A ladder of bounds on the lowest ¹A′, ³A′ and ³A″ levels of LiHeH⁴⁺ (isosceles triangle with apex angle 45°, R = 1.25 bohr)

Two electrons move in the continuum around fixed nuclei: Li and He are each a distance R from H, at an angle of 45°, where R = 1.25. In atomic units Ĥ = h₁ + h₂ + 1/r₁₂, with h = −∇²/2 − 3/r_Li − 1/r_H − 2/r_He. Energies omit the nuclear repulsion, 6/0.9567 + 2/1.25 + 3/1.25 ≈ 10.272. The point group is Cs, with Li at (0.44, 0, 0), H at (−0.49, −0.83, 0) and He at (−0.42, 0.42, 0). In each of the sectors ¹A′ (totally symmetric), ³A′ and ³A″ (transforming like z), the levels are E₀ ≤ E₁ ≤ …, with each multiplet counted once. Enclose E₀.

Bounds are rounded outwards (lower ones and ρ down, upper ones up). Percentage gaps come from the printed numbers.

The simplest bound unites the centres. With the hydrogen-like g_A = −∇²/2 − 6/r_A, h = (1/2)g_Li + (1/6)g_H + (1/3)g_He, so dropping the repulsion and filling each g's shells gives at least −36 for singlets (1s²) and −22.5 for triplets (1s 2s). The states of h below −1.34 are counted by the eigenvalues above 1 of its Birman–Schwinger kernel. Expanding that in 1518 Sturmians, with a bound on the rest, shows that eigenvalue number 15 is at most 0.944, so there are only 14: 10×a′ + 4×a″. Gaussian orbitals |i⟩ approximate those, and 6×a′ + 3×a″ more allow for correlation. Bounds on their residuals prove h ≥ Σ eᵢ|i⟩⟨i| − 1.34(1 − P), where P projects on all 23. These are the main ones used below, with their radius about the centre of charge, their mean inverse distance from each kind of centre (which shows where they sit) and their e:

orbital | √⟨r²⟩ | ⟨1/r_Li⟩ | ⟨1/r_H⟩ | ⟨1/r_He⟩ | e
1a′ | 0.658 | 2.79 | 0.85 | 1.32 | −7.591
2a′ | 0.922 | 1.44 | 0.82 | 2.04 | −4.882
3a′ | 1.18 | 0.96 | 1.41 | 0.93 | −3.750
1a″ | 1.26 | 0.99 | 0.72 | 0.89 | −3.286
4a′ | 1.7 | 0.91 | 0.56 | 0.69 | −2.769
5a′ | 1.8 | 0.76 | 0.76 | 0.73 | −2.182
2a″ | 2.0 | 0.64 | 0.54 | 0.63 | −1.931
3a″ | 2.0 | 0.58 | 0.61 | 0.58 | −1.873
4a″ | 2.7 | 0.51 | 0.42 | 0.48 | −1.627

¹A′ has 16·17/2 (a′⊗a′) + 7·8/2 (a″⊗a″) = 164 configurations. ³A′ has 16·15/2 (a′⊗a′) + 7·6/2 (a″⊗a″) = 141 configurations. ³A″ has 16·7 (a′⊗a″) = 112 configurations. Without repulsion a configuration has its bare energy, the sum of its e. A state with an electron outside P is only known to lie above −7.591 − 1.34 = −8.931, a ceiling on every bound from these orbitals. Bazley's projection restores part of the repulsion: by Cauchy–Schwarz, 1/r₁₂ is at least the operator that is (Q r₁₂ Q)⁻¹ on a set Q of configurations and 0 elsewhere, so that replacement lowers every level.

Alone in Q, a configuration is lifted by 1/⟨r₁₂⟩, which is less than its true ⟨1/r₁₂⟩, while the others stay at their bare energies. The lowest few are:

sector | configuration | bare | ⟨r₁₂⟩ | bare + 1/⟨r₁₂⟩ | ⟨1/r₁₂⟩
¹A′ | (1a′)² | −7.591 − 7.591 = −15.182 | 0.7617 | −13.87 | 1.78
¹A′ | 1a′ 2a′ | −7.591 − 4.882 = −12.473 | 0.9433 | −11.41 | 1.48
¹A′ | 1a′ 3a′ | −7.591 − 3.750 = −11.341 | 1.235 | −10.53 | 1.04
¹A′ | 1a′ 4a′ | −7.591 − 2.769 = −10.360 | 1.599 | −9.73 | 0.868
³A′ | 1a′ 2a′ | −7.591 − 4.882 = −12.473 | 1.218 | −11.65 | 0.940
³A′ | 1a′ 3a′ | −7.591 − 3.750 = −11.341 | 1.369 | −10.61 | 0.847
³A′ | 1a′ 4a′ | −7.591 − 2.769 = −10.360 | 1.645 | −9.75 | 0.714
³A′ | 1a′ 5a′ | −7.591 − 2.182 = −9.773 | 1.725 | −9.19 | 0.693
³A″ | 1a′ 1a″ | −7.591 − 3.286 = −10.877 | 1.365 | −10.14 | 0.861
³A″ | 1a′ 2a″ | −7.591 − 1.931 = −9.522 | 1.941 | −9.01 | 0.613
³A″ | 1a′ 3a″ | −7.591 − 1.873 = −9.464 | 2.024 | −8.97 | 0.575
³A″ | 1a′ 4a″ | −7.591 − 1.627 = −9.218 | 2.624 | −8.84 | 0.473

With Q made of all configurations of the lowest orbitals (15 s in all), each sector's first two levels are bounded as follows:

orbitals | size of Q in ¹A′ | E₀ ≥ | E₁ ≥ | size of Q in ³A′ | E₀ ≥ | E₁ ≥ | size of Q in ³A″ | E₀ ≥ | E₁ ≥
1 | 1 | −13.870 | −12.473 | 0 | −12.473 | −11.341 | 0 | −10.877 | −9.522
2 | 3 | −13.825 | −11.356 | 1 | −11.652 | −11.341 | 0 | −10.877 | −9.522
3 | 6 | −13.816 | −11.353 | 3 | −11.652 | −10.610 | 0 | −10.877 | −9.522
4 | 7 | −13.812 | −11.353 | 3 | −11.652 | −10.610 | 3 | −10.144 | −9.522
6 | 16 | −13.782 | −11.344 | 10 | −11.638 | −10.597 | 5 | −10.136 | −9.522
9 | 31 | −13.774 | −11.307 | 22 | −11.624 | −10.594 | 14 | −10.130 | −9.464
14 | 65 | −13.763 | −11.303 | 51 | −11.620 | −10.576 | 40 | −10.109 | −9.000
18 | 99 | −13.750 | −11.267 | 81 | −11.605 | −10.570 | 72 | −10.103 | −8.972
23 | 164 | −13.655 | −11.180 | 141 | −11.572 | −10.538 | 112 | −10.069 | −8.969

For a normalized ψ of K symmetrized correlated Gaussians, λ = ⟨Ĥ⟩ is an upper bound and r = (Ĥ − λ)ψ is the residual. If λ < ρ ≤ E₁, then (Ĥ − E₀)(Ĥ − ρ) ≥ 0, which gives Temple's E₀ ≥ λ − ‖r‖²/(ρ − λ). Even with half its kinetic energy, h is certified to stay above −12.5. So with T the electrons' kinetic energy and any s > 0, Ĥ + c ≥ (T + s)/2 for c = 25 + s/2. Dividing the product by Ĥ + c discounts the residual's short wavelengths, and gives the weighted bound E₀ ≥ λ − μ(ρ + c)/(ρ − λ) for a certified μ ≥ 2⟨r|(T + s)⁻¹|r⟩. Both norms are rounded up far enough to cover the rounding of λ.

¹A′ has ρ = −11.18, s = 5 and c = 27.5:

K | λ | ‖r‖² | μ | Temple's bound | weighted bound | seconds
4 | −13.423 | 25.5 | 0.225 | −24.8 | −15.061 | 0.2
8 | −13.508 | 18.2 | 0.0883 | −21.33 | −14.128 | 0.5
16 | −13.540 | 8.82 | 0.0206 | −17.28 | −13.683 | 0.9
32 | −13.5482 | 5.43 | 0.00442 | −15.85 | −13.5787 | 1.7
64 | −13.54973 | 2.02 | 0.000555 | −14.403 | −13.55356 | 5.0
128 | −13.549933 | 0.772 | 6.16×10⁻⁵ | −13.876 | −13.550358 | 13
256 | −13.5499540 | 0.392 | 8.30×10⁻⁶ | −13.716 | −13.5500112 | 54

In the last row ρ − λ = 2.3699540, so the weighted bound subtracts 8.30×10⁻⁶·16.32/2.3699540 ≤ 0.0000572.

³A′ has ρ = −10.538, s = 5 and c = 27.5:

K | λ | ‖r‖² | μ | Temple's bound | weighted bound | seconds
4 | −11.378 | 24.3 | 0.252 | −40.4 | −16.467 | 0.2
8 | −11.490 | 16.5 | 0.104 | −28.9 | −13.343 | 0.4
16 | −11.538 | 10.7 | 0.0328 | −22.3 | −12.095 | 0.8
32 | −11.5514 | 5.50 | 0.00579 | −16.98 | −11.6484 | 1.9
64 | −11.5535 | 2.29 | 0.000900 | −13.81 | −11.5686 | 5.3
128 | −11.55393 | 1.08 | 0.000102 | −12.62 | −11.55564 | 16
256 | −11.553967 | 0.511 | 1.73×10⁻⁵ | −12.057 | −11.554256 | 54

In the last row ρ − λ = 1.015967, so the weighted bound subtracts 1.73×10⁻⁵·16.962/1.015967 ≤ 0.000289.

³A″ has ρ = −8.969, s = 5 and c = 27.5:

K | λ | ‖r‖² | μ | Temple's bound | weighted bound | seconds
4 | −9.950 | 15.9 | 0.149 | −26.2 | −12.765 | 0.4
8 | −10.027 | 9.46 | 0.0428 | −18.97 | −10.777 | 0.8
16 | −10.047 | 6.36 | 0.0132 | −15.95 | −10.274 | 1.8
32 | −10.0533 | 3.58 | 0.00308 | −13.36 | −10.1060 | 4.0
64 | −10.0544 | 1.35 | 0.000590 | −11.30 | −10.0645 | 9.2
128 | −10.05465 | 0.639 | 0.000149 | −10.644 | −10.05720 | 25
256 | −10.054705 | 0.266 | 3.85×10⁻⁵ | −10.300 | −10.055363 | 80

In the last row ρ − λ = 1.085705, so the weighted bound subtracts 3.85×10⁻⁵·18.531/1.085705 ≤ 0.000658.

Here are the lower bounds together. In brackets is each one's gap to the best upper bound, relative to the ionization energy (the ion's ground energy, from a separate trial function, less this level's upper bound: −7.590 + 13.549 = 5.959 for ¹A′, −7.590 + 11.553 = 3.963 for ³A′, −7.590 + 10.054 = 2.464 for ³A″).

method | ¹A′ | ³A′ | ³A″
united centres | −36 (377%) | −22.5 (276%) | −22.5 (505%)
bare | −15.182 (27%) | −12.473 (23%) | −10.877 (33%)
Bazley, one configuration | −13.870 (5.4%) | −11.652 (2.5%) | −10.145 (3.7%)
Bazley, 23 orbitals | −13.655 (1.8%) | −11.572 (0.46%) | −10.069 (0.58%)
Temple | −13.716 (2.8%) | −12.057 (13%) | −10.300 (10%)
weighted | −13.5500112 (0.00096%) | −11.554256 (0.0073%) | −10.055363 (0.027%)
E₀ ∈ | [−13.5500112, −13.5499540] | [−11.554256, −11.553967] | [−10.055363, −10.054705]

³A′ − ¹A′ is in [1.9956980, 1.9960442], and the first row whose bound on ³A′ proves that order is "bare". ³A″ − ¹A′ is in [3.4945910, 3.4953062], and the first row whose bound on ³A″ proves that order is "bare". Adding at least 10.271 for the centres puts ¹A′ above −3.280, at least 3.942 above separated ground-state Li⁺ + He²⁺ + H⁺ (at most −(3 − 5/16)² ≤ −7.222, by a screened 1s² trial function). Adding at least 10.271 for the centres puts ³A′ above −1.284, at least 5.216 above separated ground-state Li²⁺ + He⁺ + H⁺ (−9/2 − 2 = −6.5). The lowest triplet is ³A′, as the same methods give ³A″ ≥ −10.055363. The last trial functions have these means, which are not bounds (Σ runs over the electrons, and equivalent centres are averaged):

state | kinetic energy | r₁₂ | 1/r₁₂ | Σ1/r_Li | Σ1/r_H | Σ1/r_He
¹A′ | 7.241 | 0.881 | 1.493 | 5.006 | 1.721 | 2.772
³A′ | 8.178 | 1.28 | 0.893 | 4.139 | 1.664 | 3.272
³A″ | 5.916 | 1.50 | 0.780 | 3.632 | 1.545 | 2.155